Stretching zero-point energy of hydrogen peroxide

Consider the 3 bonds of hydrogen peroxide (SMILES OO), with the dihedral H–O–O–H near 115°, leaving out all other motion: 1 is O–O (1.450 Å, a = 1.86 Å⁻¹); 2 and 3 are O–H (0.966 Å, a = 2.35 Å⁻¹). With Δrᵢ a bond's extension and aᵢ its Morse parameter, let xᵢ = aᵢΔrᵢ ∈ ℝ, pᵢ = −i∂/∂xᵢ and yᵢ = 1 − exp(−xᵢ). Wilson's kinetic matrix and B3LYP/def2-TZVPP force constants, rounded and without couplings under 0.4%, give symmetric matrices g and f. In cm⁻¹, H = p·gp + y·fy, with

p·gp = 7.29p₁² + 98.2(p₂² + p₃²) − 1.7(p₁p₂ + p₁p₃),
y·fy = 35500y₁² + 36400(y₂² + y₃²) − 650(y₁y₂ + y₁y₃).

Bound its lowest eigenvalue E. All claims are about this model, not about experiment.

Bounds, including any figure marked "at least", are rounded outwards (lower ones down, upper ones up); within lower bounds, ε and d·η/2 are rounded up, and the bonds' energies down, while the full N is shrunk slightly. The percentages below come from the printed numbers.

Uncoupled, each bond would be a Morse oscillator with energy √(gᵢᵢfᵢᵢ) − gᵢᵢ/4, in all 506.8965 + 2·1866.0795 = 4239.0555. Since |2gᵢⱼpᵢpⱼ| ≤ ε(gᵢᵢpᵢ² + gⱼⱼpⱼ²) for ε = |gᵢⱼ|/√(gᵢᵢgⱼⱼ), and likewise for f, paying for the cross terms leaves the shares (0.936, 0.968, 0.968) of the gᵢᵢ and (0.98, 0.99, 0.99) of the fᵢᵢ. So E ≥ 485.51 + 2·1827.04 = 4139.59, and with one quantum in bond 1 the next level is at least 5100.4.

Completing a square with any vector field F(x) gives p·gp ≥ div F − F·g⁻¹F. Take F = N(y − η) for a matrix N with diagonal d, so that div F = Σdᵢ(1 − yᵢ), and put η = f⁻¹d/2. What remains is a quadratic form, and

E ≥ tr N − d·η/2 whenever f − Nᵀg⁻¹N ⪰ 0.

For N = diag(468.6, 1870.3, 1870.3) that matrix has the pivots 5320, 391, 5.90, and E ≥ 4209.2 − 49.83. The choice N = √(gf) makes the matrix vanish. Its trace is half the sum of the harmonic frequencies 1016.1, 3781.3, 3782.2, which before their rounding is at least 4289.77078. It has d = (508.56, 1890.61, 1890.61) and η = (0.00764, 0.0260, 0.0260), whose unrounded values give d·η/2 ≤ 51.17038. A rounded version that passes the test exactly is N = [508.55, −13.88, −13.88; −25.88, 1890.6, −0.02; −25.88, −0.02, 1890.6], which gives 4238.580.

From above, take the product of exp(−bᵢ(1 − mᵢ)xᵢ + bᵢyᵢ), with b = (69.78, 19.25, 19.25) and means ⟨y⟩ = m = (0.00764, 0.026, 0.026). Its energy is 2093.606 (kinetic) + 2094.173 (variances) + 51.027 (m·fm). Ritz's method multiplies it by polynomials in y. Each distance below is to the best opposite bound, 4238.601145 or 4238.601148, relative to the anharmonic correction 51.17038.

method | bound | distance | time
N diagonal | ≥ 4159.37 | 155% | 20 ms
N on bonds that meet (7 entries) | ≥ 4238.575 | 0.051% | 20 ms
N full (9 entries) | ≥ 4238.60040 | 0.0015% | 1 ms
degree 0 (1 function) | ≤ 4238.81 | 0.41% | 20 ms
degree 2 (10 functions) | ≤ 4238.6050 | 0.0075% | 20 ms
degree 4 (35 functions) | ≤ 4238.601158 | 2.5×10⁻⁵% | 20 ms
degree 6 (84 functions) | ≤ 4238.601148 | 5.9×10⁻⁶% | 20 ms

Temple's inequality, with the variance 0.002023 at degree 6 and the next level's bound 5100.4, gives E ≥ 4238.601145. That beats the full N. So 4238.601145 ≤ E ≤ 4238.601148 for hydrogen peroxide, and the uncoupled value is too high by at least 0.45.

Forcing some entries of N to zero, and maximizing its trace again, shows what the 2 kinds of pair with the largest |NᵢⱼNⱼᵢ| are worth; the loss is the fall in the lower bound. Couplings are relative to the geometric mean of the diagonal, and the correlation of the y's is the Ritz state's.

pairs | bonds | in g | in f | correlation | loss
(1,2) (1,3) | O–O, O–H | −0.032 | −0.009 | −0.009 | 56
(2,3) | O–H, O–H | 0 | 0 | −6×10⁻⁵ | <0.3

For other masses, recalculate the full N, and the Ritz value at degree 6 with b and m adapted to the new g. A deuteron on bond 2 makes g₂₂ = 52.05 and 3735.8775 ≤ E ≤ 3735.8787.

Gaps and ratios use the printed bounds unless stated. Intermediate decimals and uncertified values are each rounded from full precision. The final lower bound is from Temple's inequality. The rounded N that is printed proves less.